Positive kernels for the spin-½ chain with Ising couplings 1/r² and a transverse field

Each site n ∈ ℤ has a spin Sₙ of length ½ (ħ = 1), and

H = Σₙ Σᵣ J(r) SˣₙSˣₙ₊ᵣ + Σₙ [−0.5 Sᶻₙ],

with J(r) = 1/r² for every r ≥ 1. Bound the ground-state energy per site, e, with no cut-off on the range.

Bounds are rounded outwards (lower ones down, upper ones up), and each term of a lower bound, such as the self-energy, is rounded down. Gaps and percentages come from the printed numbers.

For a block of ℓ adjacent spins with total spin T, let Q(ℓ) = (Tˣ)² ≥ 0. Summed over positions, it holds each pair at distance r < ℓ with weight 2(ℓ − r), and each (Sˣₙ)² with weight ℓ. Since J = 1, 1/4, 1/9, 1/16, 1/25, 1/36, … is convex, the numbers a(ℓ) = [J(ℓ − 1) − 2J(ℓ) + J(ℓ + 1)]/2 are positive: a(4) = 47/3600, a(5) = 37/7200, a(6) ≈ 0.00243, a(7) ≈ 0.00129, …. Per site, the sum of a(ℓ)Q(ℓ) over ℓ ≥ 4 is ½G(0) (Sˣₙ)² + Σᵣ G(r) SˣₙSˣₙ₊ᵣ, where G equals J for r ≥ 3 and continues inwards along a straight line, G(2) = 23/144, G(1) = 5/24 and G(0) = 37/144. G is called a positive kernel because this operator is nonnegative. Odd blocks have half-integer spin and Q ≥ 1/4, so it is even at least (1/4)[a(5) + a(7) + …] ≥ 0.0018.

Taking that operator out of H leaves J − G = 19/24 at r = 1 and 13/144 at r = 2, the short-range terms, and the self-energy −(37/288) (Sˣₙ)² = −37/1152. Apart from that constant, this is the sum of the translates of

K = (19/48) (Sˣ₁Sˣ₂ + Sˣ₂Sˣ₃) + (13/144) Sˣ₁Sˣ₃ − (1/6) (Sᶻ₁ + Sᶻ₂ + Sᶻ₃),

and so at least K's lowest level per site. The sectors of K begin at −0.3002 for even parity of the number of steps down from all spins up and −0.227 for odd. So e ≥ −0.3002 − 0.0322 + 0.0018 = −0.3306.

A matrix-product state of bond dimension 24, with blocks of over 49 spins bounded piecewise by Cauchy–Schwarz, gives e ≤ −0.3014. It has ⟨Q(4)⟩ = 0.50, ⟨Q(5)⟩ = 0.61, ⟨Q(6)⟩ = 0.70, ⟨Q(7)⟩ = 0.81 and ⟨Q(12)⟩ = 1.29. Its Σ a(ℓ)[⟨Q(ℓ)⟩ − min Q(ℓ)] over 4 ≤ ℓ ≤ 49 is 0.0135, which is 46% of the gap from −0.3014 down to −0.3306.

Using only blocks with ℓ ≥ 6 gives G(0), …, G(4) ≈ 0.1011, 0.0889, 0.0767, 0.0644, 0.0522, so J − G ≈ 0.9111, 0.1733, 0.0467, 0.0103. Sharing each remaining term unevenly among its copies on five spins gives

K = 0.23 Sˣ₁Sˣ₂ + 0.22555 Sˣ₂Sˣ₃ + 0.22555 Sˣ₃Sˣ₄ + 0.23 Sˣ₄Sˣ₅ + 0.1 Sˣ₁Sˣ₃ − 0.0267 Sˣ₂Sˣ₄ + 0.1 Sˣ₃Sˣ₅ + 0.02335 Sˣ₁Sˣ₄ + 0.02335 Sˣ₂Sˣ₅ + 0.0103 Sˣ₁Sˣ₅ − 0.005 Sᶻ₁ − 0.245 Sᶻ₂ − 0.245 Sᶻ₄ − 0.005 Sᶻ₅.

The sectors of K begin at −0.29612 for even parity and −0.29612 for odd. So e ≥ −0.2962 − 0.0127 (self-energy) + 0.0005 (odd blocks) − 0.0001 (rounding of the couplings) = −0.3085.

Below, couplings that fit in a cluster are bounded by minimizing over density matrices with equal left and right marginals. The longer ones are each set to their least value, −0.25 J(r), or absorbed in a kernel that equals J at those distances. It is the straight line, or an optimized one that may hold any squares of weighted sums of 25 adjacent spins and reweight the odd blocks. A gap is the distance to −0.3014 as a fraction of |e| ≈ 0.3014.

spins | ΣJ beyond the cluster | bond by bond | gap | straight line | gap | optimized | gap | its time
3 | 0.39 | −0.404 | 34% | −0.321 | 6.5% | −0.317 | 5.2% | 0.1 s
4 | 0.28 | −0.383 | 27% | −0.313 | 3.8% | −0.3113 | 3.3% | 0.1 s
5 | 0.22 | −0.360 | 19% | −0.3082 | 2.3% | −0.3064 | 1.7% | 0.1 s
6 | 0.18 | −0.351 | 16% | −0.3063 | 1.6% | −0.3055 | 1.4% | 0.2 s
7 | 0.15 | −0.342 | 13% | −0.3050 | 1.2% | −0.3040 | 0.86% | 0.8 s

Altogether −0.3040 ≤ e ≤ −0.3014. The lower bound comes from the table's optimized entry for seven spins, by a separate certificate that is not printed. On seven spins the optimized kernel leaves a gap of 0.0026, 16 times smaller than the 0.0406 from bounding far bonds one by one. The kernels there, and the uncertified means of SˣₙSˣₙ₊ᵣ, are:

r | J | straight-line G | optimized G | mean with the optimized G | in the trial state
0 | – | 0.054 | 0.035 | – | –
1 | 1.0 | 0.049 | 0.030 | −0.109 | −0.107
2 | 0.25 | 0.044 | 0.024 | 0.058 | 0.052
3 | 0.11 | 0.040 | 0.021 | −0.044 | −0.032
4 | 0.063 | 0.035 | 0.020 | 0.039 | 0.019
5 | 0.040 | 0.030 | 0.020 | −0.049 | −0.012
6 | 0.028 | 0.025 | 0.021 | 0.075 | 0.007